Barta's bound for the XY model on a 17-site fragment of the simple cubic lattice

For 17 spins 1/2, H = Σ (SᵢˣSⱼˣ + SᵢʸSⱼʸ) over 26 bonds: 1–3, 1–7, 2–3, 2–9, 3–4, 3–10, 4–11, 5–7, 5–13, 6–7, 6–9, 6–15, 7–8, 7–10, 7–16, 8–11, 8–17, 9–10, 10–11, 12–13, 12–15, 13–14, 13–16, 14–17, 15–16, 16–17. Bound the lowest energy E with total Sᶻ = 1/2, and the step from E to the lowest energy with Sᶻ = 3/2.

Bounds are rounded outwards (lower ones down, upper ones up) unless marked “about”, and the stars' minima are rounded down. Errors and the step's range come from the printed bounds.

Rotating the sublattice {3,7,9,11,13,15,17} by π about z (Marshall) makes every exchange element −1/2, so E ≥ min Hψ/ψ for any ψ > 0 on the 24,310 configurations with 8 spins down. If a counts antiparallel bonds, ψ = 1 has Hψ/ψ = −0.5a. As a is at most 24 and averages 26×2×8×9/(17×16) = 234/17, −12 ≤ E ≤ −6.882.

Take ψ = tᵃ with t = 1.12. Exchanging an antiparallel bond's spins adds −½t^(the change in a) to the diagonal energy. The worst configuration at each a:
a | configurations | down spins of the worst | Hψ/ψ
24 | 6 | {1,3,7,9,11,13,15,17} | −½(2t⁻² + 4t⁻³ + 9t⁻⁴ + 6t⁻⁵ + 3t⁻⁶) ≥ −7.543
23 | 2 | {3,6,7,9,11,13,15,17} | −½(2t⁻¹ + 4t⁻³ + 10t⁻⁴ + 3t⁻⁵ + 4t⁻⁶) ≥ −7.359
22 | 31 | {3,5,7,9,11,12,14,16} | −½(6t⁻¹ + 4t⁻² + 2t⁻³ + 7t⁻⁴ + 2t⁻⁵ + t⁻⁶) ≥ −8.030
21 | 62 | {3,4,7,8,9,13,14,15} | −½(2t + 2 + 6t⁻² + 4t⁻³ + 6t⁻⁴ + t⁻⁵) ≥ −8.126
20 | 166 | {1,3,5,9,11,13,15,17} | −½(2t⁴ + 10t⁻² + 8t⁻³) ≥ −8.407
19 | 398 | {2,4,6,7,10,12,14,16} | −½(t³ + 2t² + 4t⁻¹ + 8t⁻² + 4t⁻³) ≥ −8.355
18 | 681 | {1,3,8,9,11,13,15,16} | −½(2t² + 2t + 4 + 3t⁻¹ + 5t⁻² + 2t⁻³) ≥ −8.419
17 | 1582 | {1,4,7,9,10,12,14,16} | −½(t³ + t² + 3t + 3 + 5t⁻¹ + 4t⁻²) ≥ −8.337
16 | 2574 | {1,2,7,10,11,14,15,16} | −½(2t² + 6t + 5 + 2t⁻¹ + t⁻²) ≥ −8.406
15 | 3454 | {1,9,10,11,13,14,15,16} | −½(5t² + 4t + 5 + t⁻¹) ≥ −8.323
14 | 4066 | {2,3,10,11,13,14,15,16} | −½(2t⁴ + 4t² + 4t + 2 + 2t⁻¹) ≥ −8.216
13 | 4026 | {1,4,6,9,11,12,13,14} | −½(t⁴ + 2t³ + 4t² + 4t + 2) ≥ −7.941
12 | 3226 | {1,3,9…14} | −½(t⁶ + 2t⁴ + 2t³ + 3t² + 2 + 2t⁻¹) ≥ −7.740
11 | 2128 | {4,6,9…14} | −½(3t⁴ + 3t³ + 3t² + t + 1) ≥ −7.410
10 | 1197 | {2,5,9…14} | −½(t⁶ + 3t⁴ + 2t³ + 3t² + t) ≥ −7.194
9 | 494 | {2,3,5,9,10,12,13,14} | −½(t⁶ + 3t⁴ + 3t³ + 2t²) ≥ −6.709
8 | 131 | {1,5…11} | −½(t⁸ + 4t⁴ + 2t³ + t²) ≥ −6.418
7 | 60 | {1,2,3,4,6,9,12,15} | −½(2t⁵ + 3t⁴ + 2t³) ≥ −5.528
6 | 22 | {1,2,3,5,6,7,9,10} | −½(t⁶ + 2t⁵ + 3t⁴) ≥ −5.110
5 | 4 | {1,2,3,4,6,9,10,11} | −½(2t⁴ + 2t² + t) ≥ −3.388
So E ≥ −8.419. Raising t worsens the row a = 16, and lowering it a = 18. Numerically, those values of a hold 18% and 8.8% of the true state's weight.

For comparison, a star of d bonds with Sᶻ = m has its lowest level at −Δ/4 − ½√((d+1)²/4 + (Δ² − 1)m²) if |m| ≤ (d − 1)/2, where Δ = 0 is the zz coupling. Its polarized states, at Δd/4, lie higher. H is the sum of the stars of 3, 4 and 6 bonds around {3,7,9,11,13,15,17}, with the minima −4/4, −½√(2.5² − 1×0.5²) and −½√(3.5² − 1×0.5²), so E ≥ −4×1 − 2×1.225 − 1.733 = −8.183.

The eigenvector certifies −7.45710 ≤ E ≤ −7.45709. Barta's and Rayleigh's bounds, each optimized, with parameters counted after symmetry and errors relative to that upper end:
  tᵃ (1 parameter): −8.413 (13%) and −7.317 (1.9%)
  a factor per bond and site (15 parameters, 0.2 s): −8.173 (9.6%) and −7.366 (1.2%)
  + pairs at distance 2 (31 parameters, 0.8 s): −7.756 (4.0%) and −7.437 (0.27%)
  + all pairs (44 parameters, 2 s): −7.636 (2.4%) and −7.4535 (0.048%)
Rayleigh's best t is about 1.156, and at its unrounded value Barta's bound is about −8.6.

With 7 spins down, such functions give [−7.466, −7.2535]. So by them alone the step lies between −7.466 + 7.4535 = −0.0125 and −7.2535 + 7.636 = 0.3825, which doesn't even show its sign. That sector's eigenvector certifies [−7.25889, −7.25888], and the two eigenvectors narrow the difference to [0.1982, 0.19822].